Bounds on ground-state correlations in the spinless t–V model on a chain with four-rings, hexagons and five sites per cell at n = 2/5

Spinless fermions move on an infinite one-dimensional lattice with sites A, B, C, D and E in each cell. Each cell's bonds, with the far end's cell offset in brackets, are of four types:
  α: A–B
  β: A–C, A–E(1)
  γ: B–E, B–C(1)
  δ: D–E, D–C(1)
Coordination numbers are 3 for A, B, C and E, and 2 for D.

  H = Σ_bonds [−t T_ij + V n_i n_j],

with T_ij = c†_i c_j + h.c. and n_i = c†_i c_i. Here t = 1 and V = 1. There are n = 2/5 fermions per site, or 2 per cell, and e is the ground-state energy per site. What can be proved about ⟨n(B0) n(E0)⟩ and ⟨n(A0)⟩ and about other local means, in any ground state averaged over the translations and point symmetries of H? Sites are named by position, so B1 is site B of cell 1.

Bounds and proved ranges are rounded outwards (lower ends down, upper ends up). Percentages and ratios come from the printed numbers.

The state's expectation values (moments) have the given density, and obey four more kinds of constraint. Minimizing and maximizing a mean over all symmetric moments that do so is a semidefinite program, whose dual certifies the range.

Positivity: ⟨O†O⟩ ≥ 0 for every O on one bond, and for all linear combinations of the following. Operators are taken from windows: those of radius 0 to 3, counted in bonds, around the sites B0 E0 hold 2, 6, 11 and 18 sites. The largest supplies c_i. That of radius 2 supplies n_i; c†_i c_j; c_i c_j; ñ_i c_j. Here a pair i, j is a bond; ñ_i = n_i − ½. Adjoints are included. Positivity is also imposed for all O on the sites A0 B0 D0 A1 C1, A0 B0 D0 E0 C1 and A0 B0 C0 E0 E1. These involve 656 moments and give e ≥ −0.5861.

Energy: a ground state lies below every trial state. Uncorrelated sites, filled at random, have energy 0.224. A Hartree–Fock state with about equal densities on equivalent sites gives e ≤ −0.5555. Matrix-product states of bond dimension 16, 40 and 100 give e ≤ −0.5650, −0.5661 and −0.5662. So the moments' energy is held below −0.5662.

Stationarity: ⟨[H, O]⟩ = 0 for every number-conserving O. A search among O of low degree gave 38 independent equations with no new moments, raising the bound to −0.5845. Of five simple examples, the three most violated without stationarity follow.
O = c†_i c_j − h.c., with i = B0, j = A0, gives after merging equivalent terms
  −2⟨n(A0)⟩ + 2⟨n(B0)⟩ − 2⟨T(A0,E0)⟩ + 2⟨T(B0,C0)⟩ − 2⟨n(C0) T(A0,B0)⟩ + 2⟨n(E0) T(A0,B0)⟩ = 0.
From the best trial state's unrounded means these terms are about −1.018, 0.723, −0.053, 0.311, −0.337 and 0.374, which cancel to three decimals. Without stationarity, the moments found at the lowest and highest ⟨n(B0) n(E0)⟩ make it −0.54 and 0.52.
O = c†_i c_j − h.c., with i = C1, j = A1, gives after merging equivalent terms
  −2⟨n(A1)⟩ + 2⟨n(C1)⟩ + ⟨T(B1,C1)⟩ + ⟨T(C1,E2)⟩ − ⟨T(B0,A1)⟩ − ⟨T(D0,A1)⟩ − ⟨n(B1) T(A1,C1)⟩ − ⟨n(C1) T(A1,E2)⟩ + ⟨n(B0) T(A1,C1)⟩ + ⟨n(D0) T(A1,C1)⟩ = 0.
From the best trial state's unrounded means these terms are about −1.02, 0.64, 0.16, 0.10, −0.005, −0.003, −0.11, −0.12, 0.15 and 0.21, which cancel to two decimals. Without stationarity, the moments found at the lowest and highest ⟨n(B0) n(E0)⟩ make it −0.22 and 0.23.
O = c†_i c_j − h.c., with i = E1, j = D1, gives after merging equivalent terms
  −2⟨n(D1)⟩ + 2⟨n(E1)⟩ − ⟨T(B1,D1)⟩ + ⟨T(E1,C2)⟩ − ⟨T(A0,D1)⟩ + ⟨n(B1) T(D1,E1)⟩ − ⟨n(E1) T(D1,C2)⟩ + ⟨n(A0) T(D1,E1)⟩ = 0.
From the best trial state's unrounded means these terms are about −0.98, 0.64, −0.22, 0.24, −0.003, 0.16, −0.11 and 0.27, which cancel to two decimals. Without stationarity, the moments found at the lowest and highest ⟨n(B0) n(E0)⟩ make it −0.21 and 0.21.

Stability: the state is a ground state of H − μN for some chemical potential μ, so ⟨O†[H − μN, O]⟩ ≥ 0. This is imposed for linear combinations of one-site operators from the window of radius 2. Since μ is unknown, they have to conserve N. For Hermitian O it is the sum rule ⟨[O, [H, O]]⟩ ≥ 0:
  O = n(B0) gives ⟨T(A0,B0)⟩ + 2⟨T(B0,E0)⟩ ≥ 0.

The table has the proved ranges as constraints are added, and then as some are weakened again.
constraints | ⟨n(B0) n(E0)⟩ | ⟨n(A0)⟩ | seconds
single bonds and energy | 0.000 to 0.474 | 0.000 to 0.947 | <0.1
positivity and energy | 0.015 to 0.131 | 0.303 to 0.656 | 2
+ stationarity | 0.034 to 0.109 | 0.397 to 0.560 | 2
+ stability | 0.034 to 0.109 | 0.397 to 0.560 | 2
all four, with the mean-field ceiling −0.5555 | 0.029 to 0.125 | 0.370 to 0.582 | 2
no energy ceiling | 0.000 to 0.493 | 0.000 to 0.959 | 1
no energy ceiling and no stability | 0.000 to 0.493 | 0.000 to 0.960 | 1
For ⟨n(B0) n(E0)⟩, stationarity narrows the range by 35%. With no ceiling it is 6.6 times as wide. For ⟨n(A0)⟩, stationarity narrows the range by 54%. With no ceiling it is 5.9 times as wide.

With all constraints, the proved ranges are these, beside uncertified values.
mean | bonds apart | proved range | best trial state | mean field
⟨n(A0)⟩ | 0 | 0.397 to 0.560 | 0.509 | 0.527
⟨n(D0)⟩ | 0 | 0.296 to 0.574 | 0.490 | 0.510
⟨n(C0)⟩ | 0 | 0.267 to 0.492 | 0.320 | 0.303
⟨n(B0)⟩ | 0 | 0.238 to 0.462 | 0.361 | 0.357
⟨T(D0,E0)⟩ | 1 | 0.460 to 0.586 | 0.556 | 0.569
⟨T(A0,C0)⟩ | 1 | 0.373 to 0.580 | 0.455 | 0.453
⟨T(A0,B0)⟩ | 1 | 0.340 to 0.732 | 0.645 | 0.675
⟨T(B0,E0)⟩ | 1 | 0.298 to 0.416 | 0.337 | 0.330
⟨T(C0,E1)⟩ | 2 | −0.125 to 0.260 | 0.101 | 0.105
⟨n(B0) n(E0)⟩ | 1 | 0.034 to 0.109 | 0.069 | 0.081
⟨n(A0) n(C0)⟩ | 1 | 0.039 to 0.136 | 0.093 | 0.109
⟨n(A0) n(B0)⟩ | 1 | 0.030 to 0.125 | 0.064 | 0.074
⟨n(D0) n(E0)⟩ | 1 | 0.024 to 0.100 | 0.061 | 0.074
⟨n(E0) n(C1)⟩ | 2 | 0.034 to 0.290 | 0.102 | 0.075
⟨n(C0) n(E1)⟩ | 2 | 0.018 to 0.323 | 0.107 | 0.089
⟨n(A0) n(E0)⟩ | 2 | 0.112 to 0.288 | 0.175 | 0.160

The ranges prove, for instance, ⟨T(D0,E0)⟩ > ⟨T(B0,E0)⟩. They exclude none of the mean-field values. The energy itself is known to 2.3% of the 0.7902 gained over the uncorrelated sites: −0.5845 ≤ e ≤ −0.5662.